NH⁷⁺ at a bond length of 1.5, lowest δ state: a two-sided bound from Temple's inequality, and the terms that raise the lower bound

An electron moves around two fixed nuclei on the z axis: A, of charge 7, at z = −0.75, and B, of charge 1, at z = 0.75. Its distances are a from A and b from B. E is the lowest level with angular momentum 2 about the z axis. In atomic units, without the constant Coulomb energy between A and B,
  H = −∇²/2 + V, with V = −7/a − 1/b.
The task is to bound E from both sides, without a basis set. Proved bounds are rounded outwards at each step, starting from unrounded values. The window and the final percentages come from the printed energies, and a number after “at most” is rounded up.

The configurations are |a − b| ≤ 1.5 ≤ a + b. Let c = (a² + b² − 2.25)/(2ab), the cosine of the angle between the directions to A and B. The lowest state is unique and has no nodes beyond those that its symmetry forces, so it is χ times a function of a and b, where χ = (x + iy)². As ∇²χ = 0, ∇²(χf) = χΔf, where Δf = ∇²f + 2∇χ·∇f/χ. Then
  |∇a|² = 1, |∇b|² = 1, ∇a·∇b = c, Δa = 6/a, Δb = 6/b.

Let E₁ be the next level among states of this form, or the start of their continuum if there is none. On these states (H − E)(H − E₁) ≥ 0, as no level lies between. For a trial state with mean ⟨H⟩ < E₁ and variance σ² = ⟨H²⟩ − ⟨H⟩², that gives
  ⟨H⟩ − σ²/(E₁ − ⟨H⟩) ≤ E ≤ ⟨H⟩ (Temple's inequality).
E₁ may be replaced by a proved lower bound that is still above ⟨H⟩, but not by a variational estimate, which is too high. So first bound E₁ from below.

Give the nuclei shares κ₁ and κ₂ of the kinetic energy, with κ₁ + κ₂ = 1. The two parts are hydrogen-like, with levels −49/(2κ₁n²) and −1/(2κ₂n²) for n ≥ 3. At the best split, these add up to −(7/n₁ + 1/n₂)²/2. By Weyl's inequality, n₁ = n₂ = 3 bounds the lowest level, and n₁ = 4, n₂ = 3 the second. This proves E₁ ≥ −625/288 ≥ −2.18.

That argument ignores how much the two nuclei's lowest orbitals overlap. The Birman–Schwinger principle uses it. Let T = (k² − ∇²)/2. The eigenvalues of T⁻¹(1/a) are 1/(kn) for n ≥ 3, and the largest belongs to the Sturmian χ exp(−ka). So in the inner product ⟨f|T|g⟩,
  kT⁻¹(7/a + 1/b) ≤ 2 + (7Π₁ + Π₂)/12,
where Π₁ and Π₂ project on the two nuclei's Sturmians. Their overlap is O = (1 + w + 2w²/5 + w³/15) exp(−w), with w = 1.5k, so the second largest eigenvalue of 7Π₁ + Π₂ is Λ = 4 − √(9 + 7O²). At most one level lies below −k²/2 if 2 + Λ/12 ≤ k. Iterate, working from unrounded values and rounding k up:
  k | O | Λ | 2 + Λ/12
  2.09 | 0.4402 | 0.7818 | 2.0652
  2.07 | 0.4463 | 0.7760 | 2.0647
The condition holds at k = 2.07, which proves E₁ ≥ −2.15.

The better of these is E₁ ≥ −2.15. Now take ψ = χP exp(−S). For any function g,
  H(χg exp(−S)) = χ(Wg + ∇S·∇g − Δg/2) exp(−S), with W = V + ΔS/2 − |∇S|²/2.
The variance is the mean square of Hψ/ψ − ⟨H⟩, the deviation of the local energy. Each round shows how much of it lies in a few regions, but chooses its term by scanning a fixed list of 12 terms for P and 3 for S, with S limited to three terms in all. A constant in a denominator is tried at two values, and the better is used. Terms are ranked by the lower bound that they give. The best term, one of the next four, the one with the lowest ⟨H⟩ and a few drawn at random are shortlisted and optimized more thoroughly, and the best of them is kept. A large variational calculation, which is no part of the proof, is done first to set the regions and the constants, to measure gains and to judge when to stop.
The tables below are only computed. Those of the shortlists use unrounded values, and leave out near-ties with the best. For each state that is kept, P is optimized again after S is rounded, and ⟨H⟩ and σ² are enclosed by quadrature with rigorous error bounds.

Start with S = 2.32a + 0.14b and P = 1. The local energy is
  W = −0.04/a − 0.58/b − 2.701 − 0.3248c,
so its mean and variance follow from those of its terms, which are shown rounded:
  term | mean | covariances with the terms so far
  1/a | 0.802507 | 0.1259
  1/b | 0.530114 | 0.02325, 0.02461
  c | 0.625147 | −0.05103, −0.03404, 0.06101
Then ⟨H⟩ ≈ −3.243614 and σ² ≤ 0.00185. Temple's correction is at most 0.00185/1.09 ≤ 0.00170, which proves −3.24532 ≤ E ≤ −3.24361.

Round 1. Of four regions, which may overlap, those with the most variance are:
  region | probability | share of σ² | mean deviation there
  a < 0.8 | 9% | 12% | within ±0.0005
  b < 1 | 1% | 37% | −0.18
  c < 0.2 | 7% | 24% | 0.003
With S = αa + βb, some shortlisted terms for P have these values of ∇S·∇g − Δg/2:
  g = (a + b)²: −6(a + b)/a − 6(a + b)/b − 2(1 + c) + 2α(1 + c)(a + b) + 2β(1 + c)(a + b)
  g = ab: −3a/b − 3b/a − c + αb + βa + αac + βbc
  g = a: −3/a + α + βc
With all the parameters optimized again for each shortlisted term:
  term | its coefficient | ⟨H⟩ | σ² | lower bound
  (a − b)² in S | −0.029 | −3.2440763 | 4.60×10⁻⁴ | −3.244497
  (a + b)² in P | −0.0035 | −3.2439280 | 0.00137 | −3.245178
  ab in P | −0.021 | −3.2438804 | 0.00116 | −3.244940
  (a − b)⁴ in S | −0.0058 | −3.2439215 | 0.00113 | −3.244952
  a in P | −0.11 | −3.2437521 | 0.00165 | −3.245260
Keep (a − b)² in S. Rounded, S = 2.273a + 0.19b − 0.028(a − b)² and P = 1.
Then ⟨H⟩ ≈ −3.2440689 and σ² ≤ 4.69×10⁻⁴. Temple's correction is at most 4.69×10⁻⁴/1.09 ≤ 4.31×10⁻⁴, which proves −3.244500 ≤ E ≤ −3.244068.

Round 2. Of four regions, which may overlap, those with the most variance are:
  region | probability | share of σ² | mean deviation there
  a < 0.8 | 9% | 13% | −0.007
  a > 2.5 | 4% | 25% | 0.049
  c < 0.2 | 7% | 10% | 0.009
With S = αa + βb + γ(a − b)², some shortlisted terms for P have these values of ∇S·∇g − Δg/2:
  g = ab: −3a/b − 3b/a − c + αb + βa + 2γa(a − b)(c − 1) + 2γb(1 − c)(a − b) + αac + βbc
  g = b²: −7 + 2βb + 4γb(a − b)(c − 1) + 2αbc
  g = a²: −7 + 2αa + 4γa(1 − c)(a − b) + 2βac
With all the parameters optimized again for each shortlisted term:
  term | its coefficient | ⟨H⟩ | σ² | lower bound
  ab in P | −0.015 | −3.2442761 | 1.01×10⁻⁴ | −3.244369
  b² in P | −0.011 | −3.2442126 | 2.07×10⁻⁴ | −3.244402
  a² in P | −0.013 | −3.2442176 | 1.88×10⁻⁴ | −3.244390
Keep ab in P. Rounded, S = 2.255a + 0.173b − 0.025(a − b)² and P = 1 − 0.015ab.
Then ⟨H⟩ ≈ −3.24427434 and σ² ≤ 1.04×10⁻⁴. Temple's correction is at most 1.04×10⁻⁴/1.09 ≤ 9.55×10⁻⁵, which proves −3.2443699 ≤ E ≤ −3.2442743.

Round 3. Of four regions, which may overlap, those with the most variance are:
  region | probability | share of σ² | mean deviation there
  b < 1 | 1% | 24% | −0.003
  a > 2.5 | 4% | 32% | −0.020
  c < 0.2 | 7% | 20% | 0.007
With S = αa + βb + γ(a − b)², some shortlisted terms for P have these values of ∇S·∇g − Δg/2:
  g = b: −3/b + β + 2γ(a − b)(c − 1) + αc
  g = (a − b)⁶: −18(a − b)⁵/a + 18(a − b)⁵/b + 30(a − b)⁴(c − 1) + 6α(1 − c)(a − b)⁵ + 6β(a − b)⁵(c − 1) + 24γ(1 − c)(a − b)⁶
With all the parameters optimized again for each shortlisted term:
  term | its coefficient | ⟨H⟩ | σ² | lower bound
  (a − b)²/(a + b) in P | −0.0061 | −3.2442786 | 9.61×10⁻⁵ | −3.244366
  b² in P | no gain (meaning under about 1% of what is left to gain)
  b in P | 0.12 | −3.2442787 | 8.31×10⁻⁵ | −3.244355
  (a − b)⁶ in P | −0.00051 | −3.2442788 | 8.50×10⁻⁵ | −3.244356
Keep b in P, although (a − b)⁶ in P gives a lower ⟨H⟩. Rounded, S = 2.248a + 0.28b − 0.026(a − b)² and P = 1 − 0.02ab + 0.12b.
Then ⟨H⟩ ≈ −3.24427093 and σ² ≤ 9.33×10⁻⁵. Temple's correction is at most 9.33×10⁻⁵/1.09 ≤ 8.56×10⁻⁵, which proves −3.2443566 ≤ E ≤ −3.2442709.

Round 4. Of four regions, which may overlap, those with the most variance are:
  region | probability | share of σ² | mean deviation there
  b < 1 | 1% | 21% | within ±0.0005
  a > 2.5 | 4% | 23% | −0.017
  c < 0.2 | 7% | 21% | 0.009
With S = αa + βb + γ(a − b)², some shortlisted terms for P have these values of ∇S·∇g − Δg/2:
  g = 1/(5 + b): 3/(b(5 + b)²) − β/(5 + b)² + 2γ(1 − c)(a − b)/(5 + b)² − αc/(5 + b)² − 1/(5 + b)³
  g = a: −3/a + α + 2γ(1 − c)(a − b) + βc
With all the parameters optimized again for each shortlisted term:
  term | its coefficient | ⟨H⟩ | σ² | lower bound
  (a − b)⁶ in P | −0.00062 | −3.24428175 | 6.69×10⁻⁵ | −3.2443429
  a² in P | −0.0065 | −3.24428382 | 7.46×10⁻⁵ | −3.2443520
  a(a − b)² in P | 0.0086 | −3.24428563 | 4.22×10⁻⁵ | −3.2443242
  1/(5 + b) in P | 180 | −3.24427569 | 7.61×10⁻⁵ | −3.2443452
  a in P | 0.26 | −3.24428501 | 5.23×10⁻⁵ | −3.2443328
Keep a(a − b)² in P. Rounded, S = 2.252a + 0.33b − 0.026(a − b)² and P = 1 − 0.017ab + 0.184b + 0.009a(a − b)².
Then ⟨H⟩ ≈ −3.24428410 and σ² ≤ 4.41×10⁻⁵. Temple's correction is at most 4.41×10⁻⁵/1.09 ≤ 4.05×10⁻⁵, which proves −3.2443247 ≤ E ≤ −3.2442841.

Round 5. Of four regions, which may overlap, those with the most variance are:
  region | probability | share of σ² | mean deviation there
  a < 0.8 | 10% | 12% | 0.0004
  a > 2.5 | 4% | 34% | −0.011
  c < 0.2 | 7% | 15% | 0.0042
With S = αa + βb + γ(a − b)², some shortlisted terms for P have these values of ∇S·∇g − Δg/2:
  g = 1/(5 + b)²: 6/(b(5 + b)³) − 2β/(5 + b)³ + 4γ(1 − c)(a − b)/(5 + b)³ − 2αc/(5 + b)³ − 3/(5 + b)⁴
With all the parameters optimized again for each shortlisted term:
  term | its coefficient | ⟨H⟩ | σ² | lower bound
  (a − b)⁶ in P | −0.00011 | −3.24428586 | 4.17×10⁻⁵ | −3.2443240
  1/(5 + b)² in P | 8.4 | −3.24428309 | 4.09×10⁻⁵ | −3.2443204
  b² in P | 0.049 | −3.24429319 | 1.90×10⁻⁵ | −3.2443106
  1/(5 + b) in P | 17 | −3.24428368 | 3.92×10⁻⁵ | −3.2443195
  a in P | 0.080 | −3.24428966 | 3.41×10⁻⁵ | −3.2443208
  (a − b)²/(a + b) in P | 0.0047 | −3.24428567 | 4.13×10⁻⁵ | −3.2443234
Keep b² in P. Rounded, S = 2.24a + 0.46b − 0.023(a − b)² and P = 1 − 0.039ab + 0.301b + 0.0084a(a − b)² + 0.0484b².
Then ⟨H⟩ ≈ −3.24429312 and σ² ≤ 1.93×10⁻⁵. Temple's correction is at most 1.93×10⁻⁵/1.09 ≤ 1.78×10⁻⁵, which proves −3.2443110 ≤ E ≤ −3.2442931.
Only five rounds were planned, so stop here.

The window is 1.8×10⁻⁵ wide, at most 5.6×10⁻⁶ of the binding energy below the continuum for this symmetry at 0. The large variational calculation gives E ≈ −3.2443029 and E₁ ≤ −1.96 (computed). So 45% of the window lies below E, and a better bound on E₁ could cut Temple's correction by at most 15%.